Closed-walk bounds for the Kitaev model on the square-hexagon-dodecagon lattice, K = (1, 2, 3)

Spins 1/2, with their three Pauli matrices Γ, sit on the infinite square-hexagon-dodecagon lattice (4.6.12). Its 2D cell has twelve sites (A1 to A12), and A10(−1,1) is A10 shifted by (−1,1) cells. Each cell's 18 bonds form three symmetry classes:
class 1, K₁ = 1: A1–A4, A2–A3, A5–A6, A7–A9, A8–A11, A10–A12 (making dimers)
class 2, K₂ = 2: A1–A2, A3–A4, A5–A11, A6–A8, A7–A10, A9–A12 (making dimers)
class 3, K₃ = 3: A1–A5, A2–A10(−1,1), A3–A8(0,1), A4–A9, A6–A7, A11–A12(−1,0) (making dimers)
A site uses a different Γ for each of its bonds in H = Σ K ΓᵢΓⱼ. Bound the ground-state energy per site, e, without assuming a flux sector.

Bounds are rounded outwards (lower ones down, upper ones up), and any percentage after “over” down. Gaps come from the printed bounds.

Kitaev's mapping turns H into free Majorana fermions with conserved bond signs uᵢⱼ = −uⱼᵢ = ±1. For the best signs, e = −⟨|ε|⟩/2, averaged over the eigenvalues ε of Mᵢⱼ = iKuᵢⱼ. Row sums show |ε| ≤ 6. The moments μₙ = ⟨εⁿ⟩ count closed walks, and odd loops cancel against their reverses. Let w₁, w₂, w₃ be the mean product of iu around these loops, from −1 (π flux) to 1:
w₁: A1–A2–A3–A4, three squares a cell
w₂: A1–A4–A9–A7–A6–A5, two hexagons a cell
w₃: A1–A2–A3–A4–A9–A7–A6–A5, six octagons a cell
With ΣK² = 14 at A1,
  μ₂ = 14
  μ₄ = 294 + 8w₁
  μ₆ = 7076 + 552w₁ + 54w₂
  μ₈ = 182214 + 25808w₁ + 3888w₂ + 864w₃

Cauchy–Schwarz gives e ≥ −√μ₂/2 ≥ −1.8709. An even polynomial that touches t = |ε| from above at 2 and 5 uses more:
  5900 + 2211t² − 68t⁴ + t⁶ − 6860t = (t − 2)²(t − 5)²(59 + 14t + t²) ≥ 0.
Averaging gives 6860⟨|ε|⟩ ≤ 23938 + 8w₁ + 54w₂, which is at most 24000, at w₁ = 1 and w₂ = 1. So e ≥ −600/343 > −1.7493.

For a trial sector, take u = 1 along each bond as listed, but −1 on A7–A9 and A2–A10(−1,1), repeated in every cell. Then w₁ = −1, w₂ = 1 and w₃ = −1, and this sector has μ₄ = 286 and μ₆ = 6578. Hölder's inequality gives e ≤ −√(μ₂³/μ₄)/2 ≤ −1.5487, and polynomials under |ε| of degree 8, 12, 16, 20 and 60 give −1.6668, −1.7109, −1.7209, −1.7230 and −1.7266. An uncertified band sum is −1.7267.

Any even polynomial above |ε| on [0, 6] bounds e from below once every loop is given its worst flux. A linear program picks one of each degree, and Sturm's theorem checks it. The last two columns describe the uncertified optimum, and like the gap they use the loop relations.
degree | loop types | e ≥ | with loop relations | relative gap to −1.7266 | touches at t | w₁, w₂, w₃
2 | 0 | −1.8709 | −1.8709 | 8.4% | 3.7 | –
4 | 1 | −1.7976 | −1.7976 | 4.1% | 3.1, 6.0 | −1
6 | 2 | −1.7465 | −1.7465 | 1.2% | 2.2, 4.9 | −0.81, 1
8 | 3 | −1.7394 | −1.7394 | 0.74% | 2.0, 4.7, 6.0 | −1, 1, −1
10 | 5 | −1.7300 | −1.7298 | 0.19% | 1.7, 3.9, 5.2 | −0.82, 1, −0.82
12 | 8 | −1.7289 | −1.7289 | 0.13% | 1.6, 3.6, 5.1, 6.0 | −1, 1, −1
14 | 14 | −1.7285 | −1.7281 | 0.087% | 1.5, 3.4, 4.5, 5.1 | −0.98, 1, −0.98
16 | 32 | −1.7284 | −1.7278 | 0.070% | 1.5, 3.0, 3.9, 5.1, 6.0 | −1, 1, −1
18 | 62 | −1.7284 | −1.7274 | 0.046% | 1.4, 2.4, 3.8, 5.0, 5.3 | −0.99, 1, −0.99
20 | 157 | −1.7284 | −1.7271 | 0.029% | 1.3, 2.1, 3.6, 4.7, 5.1, 6.0 | −0.99, 1, −0.99
Loops of types 1 and 2 merge into one of type 3, whose sign is their product. That relation requires −w₁ + w₂ + w₃ ≤ 1. Without the relations, the optimum at degree 10 has w₁ = −1, w₂ = 1 and w₃ = −0.35, which makes the left side 1.65.

The best lower bound is the table's entry for degree 20 with loop relations, from a separate polynomial that isn't printed. So −1.7271 ≤ e ≤ −1.7266. At degree 20 with the loop relations, w₁ ≥ −0.83 would force e ≥ −1.7265, so over 91% of those squares have π flux; and w₂ ≤ 0.88 would force e ≥ −1.7265, so over 94% of those hexagons have zero flux; and w₃ ≥ −0.83 would force e ≥ −1.7265, so over 91% of those octagons have π flux.